7 repelling beads joined by 8 springs

Classical beads a to g move in three dimensions. Each of the springs ab, bc, bg, cd, cg, de, dg, ef has the energy r²/2, and each of the 21 pairs of beads adds 1/r, r being their distance. Springs can cross. Enclose the lowest energy E₀.

Bounds are rounded outwards (lower ones down, upper ones up), the best c down, and energies in other dimensions up. Gaps come from the printed bounds.

For any w > 0, 1/r ≥ m(w) − wr²/2 with m = (3/2)w^(1/3), and equality at w = 1/r³. Giving each pair a weight w leaves Σ m(w) plus a quadratic form in the positions, with the matrix Ω = L − L(w), where L is the springs' graph Laplacian and L(w) that of the weights. So Ω ⪰ 0 proves E₀ ≥ Σ m(w).

Equal weights. The degrees are 1, 3, 3, 3, 2, 1, 3, and det(λ − L) = λ(λ − 1)(λ − 4)(λ⁴ − 11λ³ + 40λ² − 52λ + 14). Its lowest nonzero root, 0.3588, must cover the eigenvalue 7w of L(w), so w = 0.05125 (rounded down) and E₀ ≥ 11.70.

Paths. There are 8, 6, 4, 2, 1 pairs at graph distances D = 1, 2, 3, 4, 5. Try w = c/D³. By Cauchy–Schwarz a pair's r² is at most D times the sum of r² along a shortest path, so it loads each spring there by c/D², shared equally among such paths. The loads, divided by c, are
de: 1 + 3/4 + 3/9 + 2/16 + 1/25 = 2.2483
ab: 1 + 2/4 + 1/9 + 1/16 + 1/25 = 1.7136
cd dg: 1 + (3/2)/4 + 2/9 + 1/16 + (1/2)/25 = 1.6797
ef: 1 + 1/4 + 2/9 + 1/16 + 1/25 = 1.5747
bc bg: 1 + (3/2)/4 + 1/9 + 1/16 + (1/2)/25 = 1.5686
cg: 1
Loads up to 1 keep Ω ⪰ 0, so c ≈ 0.4448. The unrounded c gives m ≈ 1.1450, 0.5725, 0.3817, 0.2862, 0.2290 and E₀ ≥ 14.92. Testing Ω directly allows c = 0.545, for 15.96.

Free weights. E is convex in the Gram matrix of the beads, so its minimum in 6 dimensions is easy to find, and its unrounded distances give the best w, here rounded down.
pairs | D | r | w | m
ab | 1 | 1.206 | 0.57 | 1.24370
bc bg | 1 | 1.179 | 0.61 | 1.27214
cd dg | 1 | 1.203 | 0.573 | 1.24588
cg | 1 | 0.910 | 1.32 | 1.64544
de | 1 | 1.359 | 0.398 | 1.10336
ef | 1 | 1.145 | 0.665 | 1.30928
ac ag | 2 | 2.338 | 0.0782 | 0.64145
bd | 2 | 2.202 | 0.0936 | 0.68106
ce eg | 2 | 2.514 | 0.0629 | 0.59654
df | 2 | 2.504 | 0.0637 | 0.59906
ad | 3 | 3.407 | 0.0252 | 0.43977
be | 3 | 3.560 | 0.0221 | 0.42094
cf fg | 3 | 3.646 | 0.0206 | 0.41119
ae | 4 | 4.766 | 0.00923 | 0.31465
bf | 4 | 4.705 | 0.00959 | 0.31869
af | 5 | 5.911 | 0.00484 | 0.25373
Ω has the diagonal 0.234, 1.085, 0.335, 1.274, 0.78, 0.216, 0.335, and exact elimination finds only the positive pivots 0.234, 0.296, 0.104, 0.224, 0.184, 0.0008. So E₀ ≥ 16.6640. Weights of 14 digits (<0.01 s) give 16.672443, and with the best of 150 descents in 3D,
16.672443 ≤ E₀ ≤ 16.672444.

Relative to the upper bound, the gap is 30% with equal weights, 11% with paths, 4.3% with the best c and under 0.0001% with free weights. The relaxed optimum spans 2 dimensions (numerically), with Σx² = 24.8, 0.414 along its principal axes. In a ground state the form ½ Σ Ω_ij x_i·x_j of the 14-digit weights can't exceed their gap, 1×10⁻⁶. Past its lowest 3, the eigenvalues of that Ω exceed 0.13, so the squared distances from a plane sum to at most 2×10⁻⁵. In 1D the best found is 17.289.